A one-dimensional cluster A₂BC with contact forces

The real line holds two bosons A of mass 9, one particle B of mass 1 and one particle C of mass 9. H = Σpᵢ²/2mᵢ + Σgᵢⱼδ(xᵢ − xⱼ) over six pairs (ħ = 1), where g(AA) = −1, g(AB) = −1, g(AC) = −2 and g(BC) = −2. Is A₂BC stable, and where is the bottom E of its spectrum?

Decimal bounds, including those on the margin of stability, are rounded outwards (lower ones down, upper ones up). Percentages come from the printed bounds.

A pair of reduced mass μ has the cusp exp(−κ|x|), with κ = −μg: κ(AA) = 1 × 9/2 = 9/2, κ(AB) = 1 × 9/10 = 9/10, κ(AC) = 2 × 9/2 = 9 and κ(BC) = 2 × 9/10 = 9/5. So A₂ is bound at −½ × 9/2 × 1 = −9/4, AB is bound at −½ × 9/10 × 1 = −9/20, AC is bound at −½ × 9 × 2 = −9 and BC is bound at −½ × 9/5 × 2 = −9/5.

Hall–Post: the internal kinetic energy is the sum of the pairs' relative ones with weights (mᵢ + mⱼ)/28, and each weight divides that pair's energy. That gives E ≥ −(9/4)/(9/14) − 2 × (9/20)/(5/14) − 2 × 9/(9/14) − (9/5)/(5/14) = −1953/50 = −39.0600.

Barta: E is at least the least Hψ/ψ of any positive ψ. The product ψ of the six cusps cancels every δ, and decays in each gap at the rate a = Σκ of the pairs spanning it. With vᵢ = −∂ᵢ ln ψ/mᵢ, the six orderings up to reflection have
ordering | a | v | Hψ/ψ = −Σ½mv² | probability
AABC | 72/5, 99/5, 99/5 | −8/5, −3/5, 0, 11/5 | −288/25 − 81/50 − 1089/50 = −873/25 | 72/1513
AACB | 72/5, 99/5, 18/5 | −8/5, −3/5, 9/5, 18/5 | −288/25 − 81/50 − 729/50 − 162/25 = −171/5 | 396/1513
ABAC | 72/5, 81/5, 99/5 | −8/5, −9/5, −2/5, 11/5 | −288/25 − 81/50 − 18/25 − 1089/50 = −891/25 | 88/1513
ABCA | 72/5, 81/5, 72/5 | −8/5, −9/5, 1/5, 8/5 | −288/25 − 81/50 − 9/50 − 288/25 = −621/25 | 121/1513
ACAB | 72/5, 81/5, 18/5 | −8/5, −1/5, 7/5, 18/5 | −288/25 − 9/50 − 441/50 − 162/25 = −27 | 484/1513
BAAC | 18/5, 81/5, 99/5 | −18/5, −7/5, −2/5, 11/5 | −162/25 − 441/50 − 18/25 − 1089/50 = −189/5 | 352/1513
The least value, in BAAC, proves E ≥ −189/5 = −37.8000. The probabilities go as 1/Πa, and averaging gives E ≤ −48573/1513 ≤ −32.1037.

The v need not be a gradient. Squaring ∂ᵢ + mᵢvᵢ proves E ≥ −max Σ½mv² whenever the separation speeds of two neighbours, before and after their exchange, add up to at least −2g: 2 for AA, 2 for AB, 4 for AC and 4 for BC. The optimum rounds to this, with v reversed and negated in mirror images.
ordering | v | Σ½mv²
AABC | −1.55, −0.55, 0.01, 2.11 | 32.207
AACB | −1.56, −0.56, 1.73, 3.63 | 32.4189
ABAC | −1.63, −1.66, −0.22, 2.04 | 32.27885
ABCA | −1.81, −1.86, 0.14, 1.88 | 32.46525
ACAB | −1.81, −0.15, 1.56, 3.61 | 32.31095
BAAC | −3.35, −1.32, −0.32, 2.02 | 32.27465
In ACAB, for instance, AC has 1.66 + 2.34 = 4 with CAAB, CA has 1.71 + 2.29 = 4 with AACB and AB has 2.05 − 0.05 = 2 with ACBA. Hence E ≥ −32.46525.

For an upper bound, let the rate in a gap depend freely on the two groups that it separates: a = 15 for A–ABC, 3.5 for B–A₂C, 19 for C–A₂B, 19.3 for A₂–BC and 16.6 for AB–AC.
ordering | probability | v | Σ½mv² | contacts Σga
AABC | 0.0491 | −5/3, −43/90, 0.3, 19/9 | 33.63 | −15 − 19.3 − 38 = −72.3
AACB | 0.2667 | −5/3, −43/90, 79/45, 3.5 | 33.52 | −15 − 38.6 − 7 = −60.6
ABAC | 0.0571 | −5/3, −1.6, −4/15, 19/9 | 34.16 | −15 − 16.6 − 38 = −69.6
ABCA | 0.0723 | −5/3, −1.6, 8/45, 5/3 | 26.42 | −15 − 33.2 − 30 = −78.2
ACAB | 0.3100 | −5/3, −8/45, 131/90, 3.5 | 28.30 | −30 − 33.2 − 3.5 = −66.7
BAAC | 0.2448 | −3.5, −131/90, −4/15, 19/9 | 36.03 | −3.5 − 16.6 − 38 = −58.1
The unrounded entries give E ≤ −32.1952, and sums of 3, 8 and 24 such functions, with identical particles told apart and then symmetrized, give −32.2116, −32.2382 and −32.2469 (1.3 s).

Against E ≤ −32.2469, relative gaps are 21% for Hall–Post, 17% for Barta and 0.27% for the unrounded v, whose bound is −32.3332 (20 ms). Uncertified, the optimum's multipliers (and the trial state) give probability 0.292 (0.304) to ACAB, 0.270 (0.266) to AACB and 0.262 (0.251) to BAAC, the trial state's three likeliest orderings, while ⟨δ⟩ is 8.51 (8.70) for AA, 2.91 (2.91) for AB, 11.02 (10.94) for AC and 3.13 (3.11) for BC.

The same bound on the fragments gives thresholds of at least −25.8552 for B + A₂C, at least −12.7881 for A + ABC, −189/20 for AB + AC, −81/20 for A₂ + BC and at least −3.8623 for C + A₂B. So A₂BC is stable, by at least 6.3917, or about 20% of |E|.